CF₃ torsion in 3-(trifluoromethyl)thiophene: the A–E splitting

The CF₃ group of 3-(trifluoromethyl)thiophene (SMILES FC(F)(F)c1ccsc1) turns about its C–C bond. In cm⁻¹, on 2π-periodic functions,

H = −0.423 d²/dφ² + V, V = 206(1 − cos 3φ)/2 − 29(1 − cos 6φ)/2.

V was fitted to MP2/def2-TZVP energies along a relaxed scan, and F = 0.423 comes from the reduced moment of inertia; the rounded numbers define H.

H mixes the waves exp(imφ) only within a class of m modulo 3. Let E_A and E_E be the lowest levels for m ≡ 0 and m ≡ 1, and bound δ = E_E − E_A. All claims are about this model, not about experiment.

Bounds, including derived ones, are rounded outwards (lower ones down, upper ones up). Widths, ratios and the difference of two Ritz values come from the printed numbers.

With c = cos 3φ, V = 74 − 103c + 29c² ≥ 0. The positive function exp(bc) has local energy Hψ/ψ = V + 3.807(bc − b²(1 − c²)). At b = 2.45 that is 51.14848 − 93.67285c + 51.85152c², least at c = 0.903, so by Barta's inequality both levels are at least 8.842.

In plane waves the diagonal is 0.423m² + 88.5, and m is coupled to m ± 3 by −51.5 and to m ± 6 by 7.25. For E_E keep the 7 waves m = −8, −5, −2, 1, 4, 7, 10, whose diagonal entries are 115.572, 99.075, 90.192, 88.923, 95.268, 109.227, 130.8. The lowest eigenvector of this block is about (0.129, 0.340, 0.542, 0.583, 0.429, 0.214, 0.066), and gives E_E ≤ 9.97.

Since V ≥ 0 and E_E ≤ 10, on the omitted waves H − E_E is at least the diagonal matrix 0.423m² − 10, which is 41.183 at m = −11, 61.487 at m = 13, 72.908 at m = −14 and 98.288 at m = 16, and larger beyond. Eliminating them (a Schur complement) therefore takes at most Σₘ H_am H_mb/(0.423m² − 10) from the block, as a matrix in a and b. The corners lose 51.5²/41.183 + 7.25²/72.908 = 65.123 at m = −8 and 51.5²/61.487 + 7.25²/98.288 = 43.670 at m = 10; the off-diagonal entries beside them lose −9.07 and −6.07, and the diagonal loses 1.28 at m = −5 and 0.855 at m = 7. With 8.39 subtracted from its diagonal, the lowered block has the positive pivots 42.06, 46.60, 38.65, 27.89, 18.81, 11.81, 0.28. So E_E ≥ 8.39.

Keeping more waves of least |m| in each class gives (fewer than 3 do not bound δ, and are left out):

waves | E_A | E_E | δ | width/final δ | time
3 | ≤ 21.0 | ≤ 21.4 | no bound | – | 2 ms
5 | [−26, 12] | [−80, 12] | [−92, 38] | 2.4×10¹¹ | 20 ms
7 | [9.221, 9.903] | [8.39, 9.97] | [−1.6, 0.8] | 4.5×10⁹ | 20 ms
9 | [9.7509, 9.7598] | [9.741, 9.765] | [−0.019, 0.015] | 6.4×10⁷ | 40 ms
11 | [9.756304, 9.756319] | [9.756277, 9.756338] | [−4.2×10⁻⁵, 3.4×10⁻⁵] | 140000 | 50 ms
13 | [9.756303, 9.756315] | [9.756303, 9.756316] | [−1.2×10⁻⁵, 1.3×10⁻⁵] | 47000 | 90 ms
15 | [9.75630731, 9.75630755] | [9.75630721, 9.75630776] | [−3.4×10⁻⁷, 4.5×10⁻⁷] | 1500 | 100 ms
17 | [9.756307379759, 9.756307379839] | [9.7563073798, 9.7563073814] | [−0.1×10⁻⁹, 1.7×10⁻⁹] | 3.4 | 100 ms
19 | [9.756307379754, 9.756307379834] | [9.75630738028, 9.75630738039] | [4.4×10⁻¹⁰, 6.4×10⁻¹⁰] | 0.38 | 200 ms
21 | [9.75630737976926, 9.75630737977003] | [9.7563073803019, 9.7563073803046] | [5.318×10⁻¹⁰, 5.354×10⁻¹⁰] | 0.0068 | 200 ms
23 | [9.7563073797693997, 9.7563073797694018] | [9.7563073803024585, 9.7563073803024599] | [5.330567×10⁻¹⁰, 5.330602×10⁻¹⁰] | 6.6×10⁻⁶ | 300 ms

With 3 waves the omitted floor, 15.228 at |m| = 6, is not above the rounded upper bound 21, so E_A has no Schur bound. Barta's bound misses E_A by 0.91, or 1.7×10⁹ times δ, and the Schur bound overtakes it with 7 waves. The two levels' brackets separate with 19 waves. The difference of two Ritz values is no bound: with 17 waves it is 1.6×10⁻⁹. For 3-(trifluoromethyl)thiophene the splitting is 15.980 to 15.981 Hz, 1.26×10⁻⁹ of the free rotor's value 0.423 cm⁻¹.

Changing one thing at a time:

change | waves | E_A | δ | lower end/5.330567×10⁻¹⁰
cos 6φ term dropped | 27 | [13.759, 13.760] | [5.86917×10⁻¹¹, 5.86918×10⁻¹¹] | 0.110
coefficient 206 lowered to 180 | 21 | [8.5243, 8.5244] | [3.671×10⁻⁹, 3.672×10⁻⁹] | 6.89
coefficient 206 raised to 240 | 25 | [11.193, 11.194] | [5.108×10⁻¹¹, 5.109×10⁻¹¹] | 0.0958

Without the term in cos 6φ H is Mathieu's operator with q = 206/3.807 ≈ 54.1108. The deep-well formula 22.842·√(2/π)·q^(3/4)·exp(−4√q) gives 6.053×10⁻¹¹, which is 1.03 times the certified 5.86917×10⁻¹¹.

Gaps and ratios use the printed bounds unless stated. Intermediate decimals and uncertified values are each rounded from full precision. The final splitting is the row with 23 waves.